Rydberg blockade on a 14-site patch of the triangular lattice, at detuning Δ = 6

14 atoms sit on a triangular grid of spacing 1 (dots are empty):
 .   .   1   .
   2   3   4
 5   6   7   8
   9  10  11
 .  12  13   .
   .   .  14
A radius of 1.3 blockades 27 pairs. No such pair may be doubly excited. In units of half the Rabi frequency, H = −Σ σˣᵢ − Δk on the allowed configurations, where k counts excited atoms and Δ = 6. Bound the lowest energy E₀.

Bounds, including those on Hψ/ψ, ⟨k⟩ and the cliques' levels, are rounded outwards (lower ones down, upper ones up). Widths come from the printed bounds.

Keeping the blockade only inside the cliques {1,3,4}, {2,5,6}, {7,8,11}, {9,10,12}, {13,14} enlarges the space, which can only lower the energy. Each clique is then a superatom whose drive grows as √size, with lowest level −(6 + √(36 + 4×3))/2 > −6.465 and −(6 + √(36 + 4×2))/2 > −6.317, so E₀ ≥ −4×6.465 − 6.317 = −32.177.

Off-diagonal elements are ≤ 0, so E₀ ≥ min Hψ/ψ for any ψ > 0 (Barta). The N(k) configurations with k excitations leave at most F(k) atoms free to be excited. Take ψ = 2.1ᵏ. Then Hψ/ψ (last column) is lowest for an excited set that leaves the most free:
k | N | such a set | its free atoms | F | −k/2.1 − 6k − 2.1F ≥
0 | 1 | {} | {1…14} | 14 | −29.4
1 | 14 | {14} | {1…12} | 12 | −31.68
2 | 64 | {1,14} | {2,5…12} | 9 | −31.86
3 | 118 | {1,2,14} | {7…12} | 6 | −32.03
4 | 87 | {1,2,8,14} | {9,10,12} | 3 | −32.21
5 | 22 | {1,2,7,9,13} | {} | 0 | −32.39
So this ψ gives E₀ ≥ −32.39. From above, ψ = 4.7ᵏ weights the rows by N×22.09ᵏ, mostly k = 4 (15.0%) and k = 5 (84.0%). The unrounded weights give ⟨k⟩ ≥ 4.830, so E₀ ≤ −(6 + 2/4.7)⟨k⟩ ≤ −31.03.

Now let ψ be any function of k. Barta gives E₀ ≥ −32.33 if every ratio r(k) = ψ(k+1)/ψ(k) has F(k)r(k) ≤ 32.33 − 6k − k/r(k−1). Rounding each down:
  r(0) = 32.33/14 → 2.309
  r(1) = (32.33 − 6 − 1/2.309)/12 → 2.158
  r(2) = (32.33 − 12 − 2/2.158)/9 → 2.155
  r(3) = (32.33 − 18 − 3/2.155)/6 → 2.156
  r(4) = (32.33 − 24 − 4/2.156)/3 → 2.158
and finally 32.33 − 30 − 5/2.158 ≈ 0.013 ≥ 0. This is a tridiagonal eigenproblem with squared off-diagonals (k+1)F(k) = 14, 24, 27, 24, 15. Rayleigh's upper bound replaces F(k) by its mean (k+1)N(k+1)/N(k), giving 14, 2²×64/14 ≈ 18.3, 3²×118/64 ≈ 16.6, 4²×87/118 ≈ 11.8, 5²×22/87 ≈ 6.32.

Or each excited atom brings its own factor:
atoms | neighbours | factor | true occupation ≈
14 | 14: {13} | 3.6 | 0.97
1 | 1: {3,4} | 2.25 | 0.82
2 | 2: {3,5,6} | 2.25 | 0.49
5 | 5: {2,6,9} | 2.11 | 0.34
8 | 8: {4,7,11} | 2.17 | 0.36
12 | 12: {9,10,13} | 2.13 | 0.79
4 | 4: {1,3,7,8} | 2.11 | 0.10
9 | 9: {5,6,10,12} | 2.25 | 0.13
11 | 11: {7,8,10,13} | 2.13 | 0.44
13 | 13: {10,11,12,14} | 2.68 | 0.01
3 | 3: {1,2,4,6,7} | 2.11 | 0.04
6 | 6: {2,3,5,7,9,10} | 2.11 | 0.12
7 | 7: {3,4,6,8,10,11} | 2.17 | 0.13
10 | 10: {6,7,9,11,12,13} | 2.09 | 0.05
Of the 306 configurations, none is worse than the first of these three:
  {1,2,8,9,13} excited, none free: −30 − 3/2.25 − 1/2.17 − 1/2.68 ≥ −32.168
  {1,2,7,9,13} excited, none free: −30 − 3/2.25 − 1/2.17 − 1/2.68 ≥ −32.168
  {3,5,8,10,14} excited, none free: −30 − 2/2.11 − 1/2.17 − 1/2.09 − 1/3.6 ≥ −32.165
So E₀ ≥ −32.168, against −32.39 with one factor.

Barta's and Rayleigh's bounds, each optimized separately, with parameters counted after symmetry and widths relative to the 1.4764 that driving provably gains below −30:
  ψ(k), from the two tridiagonal eigenvalues (5 parameters): [−32.3206, −31.0415], 87%
  a factor per excited atom (14 parameters): [−32.1653, −31.4083], 51%
  × a function of k (18 parameters): [−32.1434, −31.4087], 50%
  × a factor per free atom (30 parameters, 0.2 s): [−31.5671, −31.4714], 6.5%
  × pair factors at distance 2 in the blockade graph (57 parameters, 0.3 s): [−31.5298, −31.4739], 3.8%
  eigenvector (all 306 configurations): [−31.4765, −31.4764]

Eigenvectors also give E₀ ≥ −30.2845 at Δ = 5.75 and −32.6726 at 6.25. By concavity in Δ, the ground state's ⟨k⟩ lies between 4(31.4764 − 30.2845) = 4.7676 and 4(32.6726 − 31.4764) = 4.7848. So a measurement finds one of the 22 maximum independent sets with probability ≥ ⟨k⟩ − 4 ≥ 0.7676 (numerically 0.80).